Heat-bath dynamics of an Ising chain with a three-spin coupling

Each site of an infinite chain has a spin + or −. A configuration's weight has a factor 3/2 for each triple of consecutive spins whose product is +, 1/2 for each pair of equal neighbours and 2 for each + spin. At rate 1 each site is redrawn given all the others. Bound the generator's gap Δ in equilibrium.

All bounds are rounded outwards (lower ones down, upper ones up), and net rates are rounded down. The percentage width comes from the printed bounds.

Minus the generator is H = Σhᵢ, with projectors hᵢ = 1 − (conditional average over site i). In each context, with a dot for that site, the odds of +:− are
27:16 in ++·++
3:4 in ++·+− −+·++
4:3 in ++·−+ +−·++ −+·−− −−·+−
3:1 in ++·−− −−·++
16:27 in +−·+− −+·−+
16:3 in +−·−+
12:1 in +−·−− −−·−+
1:3 in −+·+−
27:1 in −−·−−

Path coupling gives Δ ≥ κ if a one-site difference between two copies always heals faster, by κ, than it spreads. It spreads to a neighbour at the difference of that neighbour's two flip rates. The worst contexts, one for each net rate:
context | healing rate | spreading rates at offsets −2,−1,1,2 | net
+++−·−−+− | 1 | 5/28, 9/28, 308/559, 60/301 | −0.251
−++−·−−+− | 1 | 60/301, 9/28, 308/559, 60/301 | −0.272
++−−·−−++ | 1 | 5/28, 308/559, 308/559, 5/28 | −0.460
++−−·−−+− | 1 | 5/28, 308/559, 308/559, 60/301 | −0.480
−+−−·−−+− | 1 | 60/301, 308/559, 308/559, 60/301 | −0.501
So it fails.

H² is H plus anticommutators, and only nearby ones can be negative. They obey {hᵢ,hⱼ} ≥ −c(hᵢ + hⱼ), with c the largest canonical correlation below 1 between the two sites, given the rest. The leading cases at each distance, one for each nonzero value:
context | joint weights | c²
++··++ | [[27,16], [16,12]] | 68²/(43·28·43·28) = 289/90601
++··−+ | [[12,9], [16,3]] | 108²/(21·19·28·12) = 81/931
++··−− | [[9,3], [12,1]] | 27²/(12·13·21·4) = 81/1456
+−··−+ | [[64,108], [108,9]] | 11088²/(172·117·172·117) = 94864/312481
+−··−− | [[16,12], [27,1]] | 308²/(28·28·43·13) = 121/559
−−··−− | [[36,27], [27,1]] | 693²/(63·28·63·28) = 121/784
++·+·++ | [[81,48], [48,64]] | 2880²/(129·112·129·112) = 3600/90601
++·+·+− | [[27,36], [16,48]] | 720²/(63·64·43·84) = 75/2107
++·−·++ | [[4,3], [3,1]] | 5²/(7·4·7·4) = 25/784
++·−·−+ | [[16,3], [12,1]] | 20²/(19·13·28·4) = 25/1729
++·−·−− | [[36,3], [27,1]] | 45²/(39·28·63·4) = 75/10192
+−·−·+− | [[64,108], [12,9]] | 720²/(172·21·76·117) = 1200/74347
−+·−·−− | [[48,4], [81,3]] | 180²/(52·84·129·7) = 225/27391
So c ≤ 308/559 and 60/301 at distances 1 and 2: H² ≥ (1 − 2Σc)H has coefficient −0.501 and fails.

The transfer matrix on ++, +−, −+, −− is [[6,4,0,0], [0,0,8,3], [4,6,0,0], [0,0,12,2]]/4. From 16x⁴ − 32x³ − 36x² + 10x + 25 = 0 its top eigenvalue is 2.673, with left vector (1, 1.032, 1.173, 0.3564) and right (1, 1.173, 1.032, 1.425). Unrounded, these give P(+++) = 0.143, P(++−) = 0.112, P(+−+) = 0.203, P(+−−) = 0.105, P(−++) = 0.112, P(−+−) = 0.196, P(−−+) = 0.105, P(−−−) = 0.024.

Upper bounds. A test function Σₓe^(ikx)uₓ gives Δ ≤ f/S, its Dirichlet form over its variance, per site. Below, [w] is 1 where the string w occurs and 0 elsewhere. For u = spin at k = π, f sums probability × rate × |change|² over one direction of each move that contributes: ++(−→+)++ 0.02667 × 27/43 × 4; ++(−→+)+− 0.04691 × 3/7 × 4; ++(−→+)−+ 0.03097 × 4/7 × 4; ++(−→+)−− 0.007128 × 3/4 × 4; −+(−→+)++ 0.04691 × 3/7 × 4; −+(−→+)+− 0.08250 × 1/4 × 4; −+(−→+)−+ 0.05447 × 16/43 × 4; −+(−→+)−− 0.01254 × 4/7 × 4; +−(−→+)++ 0.03097 × 4/7 × 4; +−(−→+)+− 0.05447 × 16/43 × 4; +−(−→+)−+ 0.01599 × 16/19 × 4; +−(−→+)−− 0.003679 × 12/13 × 4; −−(−→+)++ 0.007128 × 3/4 × 4; −−(−→+)+− 0.01254 × 4/7 × 4; −−(−→+)−+ 0.003679 × 12/13 × 4; −−(−→+)−− 0.0008467 × 27/28 × 4. S is the Fourier sum of the covariances at all distances, and both come from unrounded values. The best few distinct bounds from each length of string, with k the best multiple of π/2 or π/3 for each u:
u | mean | covariance at distance 0, 1, … | k | S | f | Δ ≤
spin | 0.125 | 0.984, −0.248, 0.117 | π | 1.746 | 0.7984 | 0.458
[+−] | 0.308 | 0.213, −0.0949, 0.0345 | π | 0.4898 | 0.3005 | 0.614
[−−] | 0.129 | 0.113, 0.00747, −0.0122 | 2π/3 | 0.1327 | 0.1220 | 0.920
[+−+] | 0.203 | 0.162, −0.0412, 0.0441 | π | 0.3885 | 0.2141 | 0.552
[−+−] | 0.196 | 0.158, −0.0386, 0.0439 | π | 0.3343 | 0.1986 | 0.595
[+−+−] | 0.129 | 0.113, −0.0167, 0.0376, −0.0167 | π | 0.2702 | 0.1988 | 0.736
Optimizing u on 3, 4, 5, 7, 9 sites (4, 8, 16, 64, 256 parameters, 0.3 s) gives Δ ≤ 0.45344, 0.45306, 0.45295, 0.45295, 0.45295 at k = π.

Lower bounds. Let εₘ be the least nonzero level of m consecutive terms with the worst fixed boundary. Terms more than 2 apart commute, so their products are ≥ 0, and ‖h‖ ≤ 1. Squaring the block and adding its translates, as Knabe did, then gives Δ ≥ (mεₘ − 2²)/(m − 2), which no length below makes positive. A semidefinite program also finds a γ for which H² − γH splits into positive m-term pieces and positive distant products, so Δ ≥ γ.
m | largest matrix | εₘ ≥ | that boundary | unknowns in the program | γ | seconds
3 | 8 | 0.4416 | +−…−+ | 96 | 0.4468 | 0.05
4 | 16 | 0.4372 | +−…−+ | 448 | 0.4511 | 0.1
5 | 32 | 0.4391 | +−…−+ | 1920 | 0.45277 | 1
6 | 64 | 0.4412 | +−…−+ | – | not run | 0.03
7 | 128 | 0.4429 | +−…−+ | – | not run | 0.08
8 | 256 | 0.4443 | +−…−+ | – | not run | 0.4

So 0.45277 ≤ Δ ≤ 0.45295, a width of 0.040% of the upper bound.